Ground-state bootstrap of coupled anharmonic modes

On the whole of ℝ², with ħ = 1, H = ½(p_x² + p_y²) + V and
  V = 0.5x² + x⁴ + 0.1y⁴ + x + 0.25xy.
Bound the ground energy E₀ on both sides.

Bounds, including derived ones, are rounded outwards (lower ones down, upper ones up). Widths and growth factors come from the printed numbers, and keep two significant digits.

The partial derivatives of V are
  V_x = 4x³ + x + 0.25y + 1
  V_y = 0.4y³ + 0.25x
Stationarity, ⟨[H, O]⟩ = 0, gives
  O = xp_x: ⟨p_x²⟩ = 4⟨x⁴⟩ + ⟨x²⟩ + 0.25⟨xy⟩ + ⟨x⟩
  O = yp_y: ⟨p_y²⟩ = 0.4⟨y⁴⟩ + 0.25⟨xy⟩
  O = p_x: 4⟨x³⟩ + ⟨x⟩ + 0.25⟨y⟩ + 1 = 0
  O = p_y: 0.4⟨y³⟩ + 0.25⟨x⟩ = 0
So E₀ = ⟨ε⟩, with ε = 3x⁴ + 0.3y⁴ + x² + 0.5xy + 1.5x.

Every state has ⟨O†O⟩ ≥ 0, and the ground state also has ⟨O†[H, O]⟩ ≥ 0, as O cannot lower its energy. For O = ∂_x + W, with a polynomial W, these are ⟨P⟩ ≥ 0 and ⟨N⟩ ≥ 0, where
  P = xV_x + W² − W_x, N = ½V_xx − 2WV_x + 0.5|∇W|², and likewise in the other variables.

From below:
  O = ∂_x + 0.5 + 1.4x + 0.1y − 0.5x²: P₁ = 4.25x⁴ − 1.4x³ − 0.1x²y + 2.46x² + 0.53xy + 0.01y² + 3.4x + 0.1y − 1.15
  O = ∂_y − 0.1 + 0.2x + 0.6y + 0.1x²: P₂ = 0.01x⁴ + 0.4y⁴ + 0.04x³ + 0.12x²y + 0.02x² + 0.49xy + 0.36y² − 0.04x − 0.12y − 0.59
  ε − 0.5P₁ − 0.5P₂ = 0.87x⁴ + 0.1y⁴ + 0.68x³ − 0.01x²y − 0.24x² − 0.01xy − 0.185y² − 0.18x + 0.01y + 0.87
This equals 0.72 + vᵀGv, where the positive pivots of G's Gaussian elimination show that it is a sum of squares:
  v = (y², x², y, x, 1), G = [0.1, 0, 0, 0, −0.094; 0, 0.87, −0.005, 0.34, −0.2; 0, −0.005, 0.003, −0.005, 0.005; 0, 0.34, −0.005, 0.16, −0.09; −0.094, −0.2, 0.005, −0.09, 0.15], pivots ≈ 0.10, 0.87, 0.0030, 0.024, 0.0081
Hence E₀ ≥ 0.72.

From above:
  O = ∂_x + 2.6x: N₃ = −20.8x⁴ + 0.8x² − 1.3xy − 5.2x + 3.88
  O = ∂_y + 1.2y: N₄ = −0.96y⁴ − 0.6xy + 0.6y² + 0.72
  −ε − 0.21N₃ − 0.41N₄ + 0.15V_x − 0.06V_y = 1.368x⁴ + 0.0936y⁴ + 0.6x³ − 0.024y³ − 1.168x² + 0.019xy − 0.246y² − 0.273x + 0.0375y − 0.96
This equals −1.44 + vᵀGv:
  v = (y², x², y, x, 1), G = [0.0936, 0, −0.012, 0, −0.128; 0, 1.368, 0, 0.3, −0.626; −0.012, 0, 0.01, 0.0095, 0.01875; 0, 0.3, 0.0095, 0.084, −0.1365; −0.128, −0.626, 0.01875, −0.1365, 0.48], pivots ≈ 0.094, 1.4, 0.0085, 0.0075, 0.017
Hence E₀ ≤ 1.44.

Give weight 1 to x and y and weight 2 to each momentum. Both conditions, for all O up to a total weight, and stationarity, for products of two such O, form a semidefinite program in the moments. Its least and greatest ⟨H⟩ bound E₀, and its duals are checked exactly. The width between the bounds is relative to the zero-point energy, E₀ − min V ≈ 1.36.

constraints | free moments | lower | upper | width | seconds
⟨V⟩ with position moments only | 14 | −0.3797 | none | — | 0.01
weight 2, without ⟨O†[H, O]⟩ ≥ 0 | 11 | 0.76 | none | — | 0.01
weight 2 (8 operators) | 17 | 0.76 | 1.40 | 0.47 | 0.02
weight 3 (16 operators) | 35 | 0.9737 | 0.999 | 0.019 | 0.06
weight 4 (30 operators) | 52 | 0.976953 | 0.97738 | 3.1×10⁻⁴ | 0.3
weight 5 (50 operators) | 85 | 0.97696597 | 0.97696643 | 3.4×10⁻⁷ | 2
weight 6 (80 operators) | 115 | 0.97696599 | 0.97696601 | 1.5×10⁻⁸ | 8

Trial states give E₀ ≤ 0.9803 (Hartree product) and E₀ ≤ 0.97696600 (44 oscillator states a variable). The bootstrap's upper bound passes the first at weight 4.

With constraints left out at weight 4, each bound's distance from the opposite end of the best interval, [0.97696599, 0.97696600], grows by the factor in brackets:

restriction | lower | upper
momenta appear in no product | 0.9688 (×630) | 1.38 (×970)
no product of two momenta | 0.976872 (×7.2) | 0.97760 (×1.5)
no O above weight 2 mixes variables | 0.976933 (×2.5) | 0.97747 (×1.2)
⟨O†O⟩ only without momenta | 0.72 (×20000) | 1.043 (×160)
no O of weight 4 acts on y | 0.9759 (×82) | 0.989 (×29)

The same constraints bound other means. The further columns are uncertified.

mean of | certified at weight 4 | a loose optimum at weight 2, without ⟨O†[H, O]⟩ ≥ 0 | Hartree product state
x | [−0.26175, −0.26140] | −0.21 | −0.26
y | [0.09972, 0.10066] | 0.050 | 0.10
x² | [0.31198, 0.31226] | 0.35 | 0.31
y² | [0.6293, 0.6314] | 0.87 | 0.63
xy | [−0.05281, −0.05240] | −0.069 | −0.026
x⁴ | [0.25412, 0.25442] | 0.18 | 0.25
p_x² | [1.05413, 1.05475] | 0.83 | 1.05

The covariance of x and y is in [−0.02675, −0.02605], so they are anticorrelated. The variance of x is at least 0.243, so the dipole sum rule makes its polarizability at least 4 × 0.243² ≥ 0.236. The harmonic approximation min V + ½Σω, with min V ≈ −0.3797 and ω ≈ 0.753, 2.128, gives 1.0608, which is provably too high.